How a Zeeman field on C4 polarizes the rest of heptafulvene

Heptafulvene, C₈H₈, is the planar ring C(CH₂)–CH–CH–CH–CH–CH–CH, numbered 1 to 7 in that order, with C8 on C1. The ring atoms lie on a circle in the yz plane, with z pointing from its centre to C1 and numbers increasing from +z towards +y, and outside bonds are radial (120° angles within substituents). Its bonds, and their symmetric copies, are C1–C2 = 1.47, C2–C3 = 1.36, C3–C4 = 1.45, C4–C5 = 1.36, C1–C8 = 1.37 and C–H = 1.09 Å. Ĥ is the Coulomb Hamiltonian of 8 π electrons (48 more are frozen) in 8 orbitals: π₁² π₂² π₃² π₄² of Hartree–Fock (RHF) in cc-pVDZ, and the 4 virtual π combinations closest to the STO-3G space. Its rounded integrals define a finite-basis problem, not the continuum one. Energies are in Eh, with totals counted from E(RHF) = −307.557 Eh. The Fock levels are π₁ −0.496 (17% on C1), π₂ −0.404 (25% on C1), π₃ −0.386 (26% each on C3 and C6), π₄ −0.257 (30% on C8), π₅ 0.162 (22% each on C2 and C7), π₆ 0.204 (34% on C8), π₇ 0.416 (27% each on C4 and C5) and π₈ 0.430 (34% on C1). Percentages are uncertified weights of orbitals on atoms and, below, of vectors in excitations i → a of the RHF determinant (only the largest are listed).

ψ is the lowest of 900 ¹A₁ states (in C₂v), with energy E₀. Let O_b be the π spin S_z on atom b, in Löwdin-orthogonalized projections of the valence STO-3G functions. Adding −εO_a to Ĥ, where a is C4, changes ⟨O_b⟩ by εR_b to first order. Bound R_b, first when b is C7. Bounds are rounded outwards. Widths are taken from the printed bounds; other table entries, intermediate steps and diagnostics use unrounded values.

As an exception, the self-response's ratio to the uncoupled one comes from the printed numbers. Its range is rounded outwards.

R_b = 2⟨f|K⁻¹|g⟩, where K = Ĥ − E₀, and f and g are O_aψ and O_bψ, both triplets. An untimed diagonalization, then verified, supplies ψ and the gap in K ⪰ Δ for each symmetry in which f has a part:
symmetry | states | lowest state | Δ | f consists of | ‖f‖ | ‖g‖ | ⟨f, g⟩
³A₁ | 1160 | 63% π₄ → π₆ | 0.156 | 22% π₃ → π₇ and 19% π₃ → π₅ | 0.1137 | 0.2835 | −0.0059
³B₂ | 1192 | 69% π₄ → π₅ | 0.134 | 23% π₂ → π₇ and 20% π₂ → π₅ | 0.3899 | 0.2916 | −0.0166

For any x and y, with residuals r = f − Kx and s = g − Ky, J = ⟨f, y⟩ + ⟨x, s⟩ is off by ⟨r|K⁻¹|s⟩. As ‖2K⁻¹ − 1/Δ‖ ≤ 1/Δ, R_b lies in 2J + (⟨r, s⟩ ± ‖r‖‖s‖)/Δ, summed over symmetries (Barnsley–Robinson). With x = y = 0 this is (−0.005907 ± 0.1137×0.2835)/0.156 + (−0.01655 ± 0.3899×0.2916)/0.134 ≈ [−1.22, 0.90]. Taking x = f/ω, with f's mean excitation energy ω = 0.407 and 0.250, and y likewise, gives −0.3367 + (−0.0008310 ± 0.04022×0.1517)/0.156 + (−0.01283 ± 0.2071×0.1606)/0.134 ≈ [−0.73, −0.15]. Later rows make J stationary in larger spaces: the span of O_cψ over all atoms c, or excitations of the determinant. Widths are relative to the uncertified R_b = −0.501.
x and y | dimension | ms | 2J | centre shift | ± | R_b | relative width | R_a
x = y = 0 | 0 | 35 | 0 | −0.161 | 1.055 | [−1.22, 0.90] | 423% | [0.00, 2.44]
x ∝ f, y ∝ g | 2 | 46 | −0.337 | −0.101 | 0.287 | [−0.73, −0.15] | 116% | [1.27, 1.95]
span of all O_cψ | 7 | 42 | −0.342 | −0.186 | 0.235 | [−0.77, −0.29] | 96% | [1.37, 1.88]
singles | 16 | 70 | −0.262 | −0.479 | 1.256 | [−2.00, 0.52] | 503% | [0.95, 3.91]
up to doubles | 172 | 71 | −0.279 | −0.494 | 1.231 | [−2.01, 0.46] | 493% | [1.02, 3.96]
up to triples | 748 | 85 | −0.479 | −0.117 | 0.249 | [−0.85, −0.34] | 102% | [1.51, 2.10]
up to quadruples | 1604 | 150 | −0.486 | −0.093 | 0.178 | [−0.76, −0.40] | 72% | [1.53, 1.97]
up to quintuples | 2180 | 230 | −0.501 | −0.0031 | 0.0068 | [−0.511, −0.497] | 2.8% | [1.566, 1.583]

Pooling the symmetries, with one gap and total norms, would make the doubles' interval 1.2 times as wide. The 7 vectors made from the correlated ψ give an interval 5.1 times narrower than the 172 excitations of the determinant.

For all atoms, beside the uncertified sum over uncoupled RHF orbitals:
b | bonds from C4 | ⟨f, g⟩ | uncoupled | x ∝ f, y ∝ g | span of all O_cψ | up to quintuples | first of all the trial spaces to fix the sign
C4 | 0 | 0.1649 | 0.381 | [1.27, 1.95] | [1.37, 1.88] | [1.566, 1.583] | x ∝ f, y ∝ g
C3 | 1 | −0.0228 | −0.026 | [−0.55, −0.01] | [−0.48, −0.06] | [−0.257, −0.243] | x ∝ f, y ∝ g
C5 | 1 | −0.1391 | −0.297 | [−1.80, −1.13] | [−1.73, −1.22] | [−1.436, −1.420] | x ∝ f, y ∝ g
C2 | 2 | 0.0106 | 0.010 | [−0.01, 0.57] | [0.11, 0.59] | [0.319, 0.333] | span of all O_cψ
C6 | 2 | 0.0106 | 0.009 | [0.04, 0.57] | [0.13, 0.54] | [0.308, 0.321] | x ∝ f, y ∝ g
C1 | 3 | 0.0009 | −0.0003 | [−0.04, 0.08] | [0.013, 0.042] | [0.0268, 0.0297] | span of all O_cψ
C7 | 3 | −0.0225 | −0.064 | [−0.73, −0.15] | [−0.77, −0.29] | [−0.511, −0.497] | x ∝ f, y ∝ g
C8 | 4 | −0.0029 | −0.013 | [−0.091, −0.014] | [−0.080, −0.044] | [−0.0634, −0.0597] | x ∝ f, y ∝ g

Alternation of the sign with the number of bonds provably fails at C1 and C8. By the best bounds on R_a, the self-response is 4.11 to 4.16 times the uncoupled one.